Frustrated array of π junctions on the anisotropic triangular lattice: moment bootstrap

On the infinite anisotropic triangular lattice (parallel chains, joined by zigzag bonds), each site has a phase θ and an integer charge n = −i∂/∂θ. A site has 2 chain bonds and 4 zigzag bonds. With θ_ij = θ_i − θ_j,
H = ½ Σ n_i² + (2/3) Σ_chain cos θ_ij + (1/6) Σ_zigzag cos θ_ij.
Bound the ground-state energy per site, e.

Bounds and proved ranges are rounded outwards (lower ends down, upper ends up). Gaps come from the rounded bounds.

A first lower bound is an uncertainty relation. Let C + iS = −(2/3) Σ_chain exp i(θ − θ_j) − (1/6) Σ_zigzag exp i(θ − θ_j) around a site, so that C² + S² ≤ 4. For A = n − i(0.4)S, A†A ≥ 0 reads n² ≥ 0.4C − 0.16S². A site's energy is at least ½n² − ½C ≥ 0.08C² − 0.3C − 0.32, so e ≥ −0.60125.

Trial states give the upper bounds −0.159 from a mean-field product with |⟨exp iθ⟩| = 0.74; −0.189 from a product of clusters of 4 sites.

The bootstrap works with the moments of a large periodic lattice's ground state, which stays a ground state when averaged over the space group, complex conjugation, the global phase and (θ, n) → (−θ, −n). Let 1 be a neighbour of site 0 across a chain bond and 2 be a neighbour across a zigzag bond, with a prime for another such neighbour, and average over the choices. Products are Weyl-ordered. Then
e = ½⟨n²⟩ + (2/3)⟨cos(θ₀ − θ₁)⟩ + (1/3)⟨cos(θ₀ − θ₂)⟩.
Minimizing this under constraints that the ground state obeys gives a lower bound. For any operators O, the matrix ⟨O†O′⟩ is positive (positivity), and ⟨[H, O]⟩ = 0 (stationarity). As no O can lower the energy, the matrix G(O, O′) = ½⟨O†[H, O′] + O′†[H, O]⟩ is positive too (stability). For example,
⟨[H, n₀ exp i(θ₀ − θ₁)]⟩ = 1/3 + (1/3)⟨cos(θ₁ − θ₁′)⟩ + (1/3)⟨cos(θ₁ − θ₂)⟩ − ⟨n₀n₁ cos(θ₀ − θ₁)⟩ + ⟨n₀² cos(θ₀ − θ₁)⟩ − (1/3)⟨cos(2θ₀ − 2θ₁)⟩ − (1/3)⟨cos(2θ₀ − θ₁ − θ₁′)⟩ − (1/3)⟨cos(2θ₀ − θ₁ − θ₂)⟩ = 0
⟨[H, n₀ exp i(θ₀ − θ₂)]⟩ = 1/12 + (2/3)⟨cos(θ₁ − θ₂)⟩ + ¼⟨cos(θ₂ − θ₂′)⟩ − ⟨n₀n₂ cos(θ₀ − θ₂)⟩ + ⟨n₀² cos(θ₀ − θ₂)⟩ − (1/12)⟨cos(2θ₀ − 2θ₂)⟩ − (2/3)⟨cos(2θ₀ − θ₁ − θ₂)⟩ − ¼⟨cos(2θ₀ − θ₂ − θ₂′)⟩ = 0
G(n, n) = −(2/3)⟨cos(θ₀ − θ₁)⟩ − (1/3)⟨cos(θ₀ − θ₂)⟩
G(exp(iθ), exp(iθ)) = 1/2
G(n exp(iθ), n exp(iθ)) = 1/8 + (3/2)⟨n²⟩ − (2/3)⟨cos(θ₀ − θ₁)⟩ − (1/3)⟨cos(θ₀ − θ₂)⟩
G(exp(iθ), n exp(iθ)) = 1/4 + ⟨n²⟩

The first rung is positivity for the operators 1, n₀, and n_j and exp ±iθ_0j for the 6 neighbours j of site 0. Later rungs add stationarity and stability, which grow with the moments in use, and these groups of operators (not counting any that the first rung has):
phases (19 operators): exp iθ within two steps
two-step (54 operators): exp iθ_ik for two-step paths ijk that contain site 0
doubles (12 operators): exp 2iθ_ij on bonds at site 0
kicks (38 operators): exp iθ_i times 1, n_i, n_j or exp iθ_ij on the same bonds
currents (24 operators): n_i exp ±iθ_ij there
Each dual certificate is checked in interval arithmetic. Its residual is controlled by a priori bounds from ⟨n²⟩ ≤ 2.1, which holds because e is at most the energy of n = 0.

Each row keeps the earlier constraints. Where there was a choice, the first column shows the gap that each candidate would leave, and the best was taken. Gaps to −0.189 are relative to the best trial state's gain over the state n = 0, which is 0.189.
gap if added | added | moments | largest matrix | e ≥ | gap | seconds (other candidates excluded)
– | first rung | 21 | 20 | −0.336 | 78% | 0.02
phases 78%, two-step 61%, doubles 62%, kicks 49%, currents 49%, stationarity 78%, stability 78% | kicks | 72 | 38 | −0.282 | 49% | 0.03
phases 44%, two-step 46%, doubles 49%, currents 49%, stationarity 49%, stability 49% | phases | 106 | 50 | −0.272 | 44% | 0.04
two-step 43%, doubles 44%, currents 44%, stationarity 43%, stability 43% | stability | 517 | 50 | −0.271 | 43% | 0.3
two-step 43%, doubles 42%, currents 39%, stationarity 42% | currents | 517 | 50 | −0.263 | 39% | 0.4
two-step 36%, doubles 39%, stationarity 38% | two-step | 847 | 98 | −0.257 | 36% | 1
doubles 34%, stationarity 34% | stationarity | 847 | 98 | −0.254 | 34% | 2
– | doubles | 975 | 110 | −0.252 | 33% | 3
The last rung has 94 stationarity equations. Its gap is 39% without currents, 37% without two-step, 35% without stability, 34% without stationarity, 34% without doubles and still 33% without kicks or without phases.

Some optimal moments of the first and last rungs follow. They are uncertified, and quantities at an optimum use their unrounded values. Extremizing a moment on the last rung, with the energy held below the best trial state's, proves a range for it. A dash marks a first-rung moment that isn't in e.
moment | first rung | last rung | proved range
⟨n²⟩ | 0.25 | 0.34 | 0.18 to 0.55
⟨cos(θ₀ − θ₁)⟩ | −0.62 | −0.59 | −0.68 to −0.35
⟨cos(θ₀ − θ₂)⟩ | −0.14 | −0.08 | −0.24 to 0.09
⟨n₀n₁⟩ | – | −0.14 | −0.26 to 0.02
⟨cos(2θ₀ − 2θ₁)⟩ | – | 0.14 | −0.05 to 0.24
At the last optimum, G(exp(iθ), n exp(iθ))² ≤ G(exp(iθ), exp(iθ)) G(n exp(iθ), n exp(iθ)) reads 0.592² ≤ 0.500 × 1.06. In all, −0.252 ≤ e ≤ −0.189. Fitted to the last rung's moments, the operator A ≈ n₀ + 0.57i Σ_chain sin θ_0j + 0.11i Σ_zigzag sin θ_0j + 0.081i Σ_chain sin 2θ_0j + 0.016i Σ_zigzag sin 2θ_0j has ⟨A†A⟩ = 0.0062 before rounding, against 0.34 for its first term alone, so its square is a nearly tight constraint.

With kicks, phases, stability, currents and two-step added, at other Josephson couplings:
factor | e ≥ | trial state's e | ⟨n²⟩
1/4 | −0.0171 | −0.0103 | 0.009 to 0.098
1/2 | −0.074 | −0.040 | 0.02 to 0.33
2 | −0.724 | −0.626 | 0.33 to 0.78
4 | −1.80 | −1.63 | 0.61 to 1.10